Boundary terms in a cluster bound for the t–J model on the dimerized chain at n = 5/6

Spin-½ electrons move on an infinite one-dimensional lattice with sites A and B in each cell, and the operators c are projected so that no site is doubly occupied. Each cell's bonds, with the far end's cell offset in brackets, are of two types:
  α (strong): A–B, with t = 1, J = 0.5
  β (weak): B–A(1), with t = 0.7, J = 0.24
Each site has two bonds.

  H = Σ_bonds [−t T_ij + J(S_i·S_j − (1/4) n_i n_j)],

with T_ij = Σ_σ (c†_iσ c_jσ + h.c.), n_i = n_i↑ + n_i↓ and S_i the spin at i. There are n = 5/6 electrons per site, or 5/3 per cell, and e is the ground-state energy per site.

Take the cluster A0 B0 A1 B1 A2 B2, with sites numbered 1 to 6 in that order. Sites are named by position, so B1 is site B of cell 1. Which equalities between the means of equivalent operators raise its lower bound on e most, starting from equal weights?

Bounds are rounded outwards (lower ones down, upper ones up). Gaps and percentages come from the printed numbers.

Averaging a ground state over the lattice's symmetries keeps its energy and gives equivalent terms equal means. All sites are equivalent. So if a cluster operator h has the same total coefficient, for each type of term, as one cell of H − μ Σ n_i, then 2e − (5/3)μ = ⟨h⟩, which is at least the lowest level λ of h over all sectors of particle number and Sᶻ. Each bound has its own best μ, and a cluster's means refer to a mixture of the lowest states of h with the right density. The cluster has the bonds α 12 34 56, β 23 45. Equal weights give
  h = −(1/3)(T_12 + T_34 + T_56) − 0.35(T_23 + T_45) + (1/6)(S_1·S_2 + S_3·S_4 + S_5·S_6) − (1/24)(n_1 n_2 + n_3 n_4 + n_5 n_6) + 0.12(S_2·S_3 + S_4·S_5) − 0.03(n_2 n_3 + n_4 n_5) − μ[(1/3)(n_1 + n_2 + n_3 + n_4 + n_5 + n_6)],
and e ≥ −0.4860 at μ ≈ 0.79. The largest sector has 90 states. Some of the means that should agree are (uncertified)
  T_12 0.203, T_34 0.542;
  S_1·S_2 −0.506, S_3·S_4 −0.203;
  n_1 n_2 0.771, n_3 n_4 0.458;
  n_1 0.938, n_2 0.833, n_3 0.729.

Upper bounds come from trial states. Uncorrelated sites, filled at random, have energy −37/576. A Fermi sea with one fixed spin direction on each site in a tripled cell (a net spin of 0.14 per site, densities that differ by up to 0.42 on equivalent sites) gives e ≤ −0.3141. Matrix-product states of bond dimension 16, 40 and 100 give e ≤ −0.4522, −0.4528 and −0.4529. A gap is the distance from a lower bound to −0.4529, relative to the energy −37/576 + 0.4529 ≈ 0.3887 gained over the uncorrelated sites.

If operators F and G are equivalent in the lattice, a multiple of F − G may be added to h, and the best one forces ⟨F⟩ = ⟨G⟩. Below, operators are averaged over the permutations generated by (1 6)(2 5)(3 4). We write S_ij = ½ c†_i σ c_j + h.c. (σ being the Pauli matrices). For the five types of operator whose means disagree most, among simple ones on up to three orbitals, imposing just the most violated relation gives
  n_1 T_34 − n_3 T_56, with mean 0.339: e ≥ −0.4750;
  T_34 − T_12, with mean 0.339: e ≥ −0.4750;
  n_2 T_34 − n_3 T_12, with mean 0.339: e ≥ −0.4750;
  n_1 n_2 − n_3 n_4, with mean 0.313: e ≥ −0.4758;
  S_3·S_4 − S_1·S_2, with mean 0.303: e ≥ −0.4764.
Each step below makes such trials and keeps the best, reoptimizing all coefficients. An arrow is a translation, and ~ another symmetry.
step | F | G | their sites | ⟨F⟩, ⟨G⟩ before | both after | lower bound | its rise as a share of the starting gap
1 | n_1 T_34 | n_3 T_56 | A0 A1 B1 → A1 A2 B2 | 0.542, 0.203 | 0.325 | −0.4750 | 33%
2 | n_1 | n_2 | A0 ~ B0 | 0.876, 0.787 | 0.833 | −0.4692 | 18%
3 | n_2 S_3·S_4 | n_3 S_1·S_2 | B0 A1 B1 ~ A1 A0 B0 | −0.257, −0.328 | −0.305 | −0.4670 | 6.6%
4 | S_3·S_14 | S_2·S_14 | A1 A0 B1 ~ B0 A0 B1 | −0.043, −0.069 | −0.058 | −0.4662 | 2.4%
5 | S_1·S_23 | S_3·S_45 | A0 B0 A1 → A1 B1 A2 | −0.157, −0.165 | −0.161 | −0.4662 | 0%

Steps 1, 3, 4 and 5 bring in operators that h did not contain. Rounded to three decimals, the final certificate, at μ = 1.029, adds to h
  0.027(n_1 T_34 − n_3 T_56) + 0.196(n_1 − n_2) + 0.229(n_2 S_3·S_4 − n_3 S_1·S_2) + 0.113(S_3·S_14 − S_2·S_14) + 0.015(S_1·S_23 − S_3·S_45).
With 0, 1, 2, … electrons the lowest levels are about 0.00, −0.99, −1.81, −2.32, −2.623, −2.647, −2.633. The proved minimum gives e ≥ [−2.6473 + 1.029 × 5/3]/2 ≥ −0.4662.

Optimizing the weights of H's terms imposes 5 relations and gives −0.4674. Whole families add to that:
family | more relations | lower bound | share of that gap closed
+ S_k·S_ij | 6 | −0.4661 | 9.0%
+ n_k S_i·S_j | 6 | −0.4661 | 9.0%
+ T_ij | 1 | −0.4663 | 7.6%
+ n_k T_ij | 6 | −0.4663 | 7.6%
+ S_i·S_j | 1 | −0.4665 | 6.2%
+ the families on up to two orbitals together | 3 | −0.4663 | 7.6%
+ the families on up to three orbitals together | 23 | −0.4661 | 9.0%
The single families' largest mismatches at the optimized weights are S_3·S_12 −0.112 against S_2·S_34 −0.134; n_3 S_4·S_6 −0.002 against n_1 S_2·S_4 −0.018; T_24 0.166 against T_13 0.127; n_1 T_24 0.166 against n_3 T_46 0.127; S_1·S_3 0.034 against S_2·S_4 0.015.
The families n_i n_j and n_k n_i n_j, with three relations in all, gain next to nothing alone and have no row. The last row took 0.1 s from a warm start, and the five chosen relations reach 99.5% of its gain over their starting point.

The gap 0.0132 of the best bound splits among the terms of H by the difference of their uncertified means:
term | coefficient per site | mean in the bound | in the best trial state | part of the gap
T_ij on α bonds | −0.5 | 0.33332 | 0.32218 | 0.00557
S_i·S_j on α bonds | 0.25 | −0.38649 | −0.41476 | −0.00707
n_i n_j on α bonds | −0.0625 | 0.66667 | 0.66918 | −0.00016
T_ij on β bonds | −0.35 | 0.32458 | 0.30135 | 0.00813
S_i·S_j on β bonds | 0.12 | −0.22905 | −0.17308 | 0.00672
n_i n_j on β bonds | −0.03 | 0.66667 | 0.67102 | −0.00013
These approximate parts add up to 0.01306.

Result: −0.4661 ≤ e ≤ −0.4529, a gap of 3.4%. The lower bound comes from adding the family S_k·S_ij, by a separate certificate that is not shown. The best mean-field energy found, −0.3141, is too high by 0.1388 to 0.1520.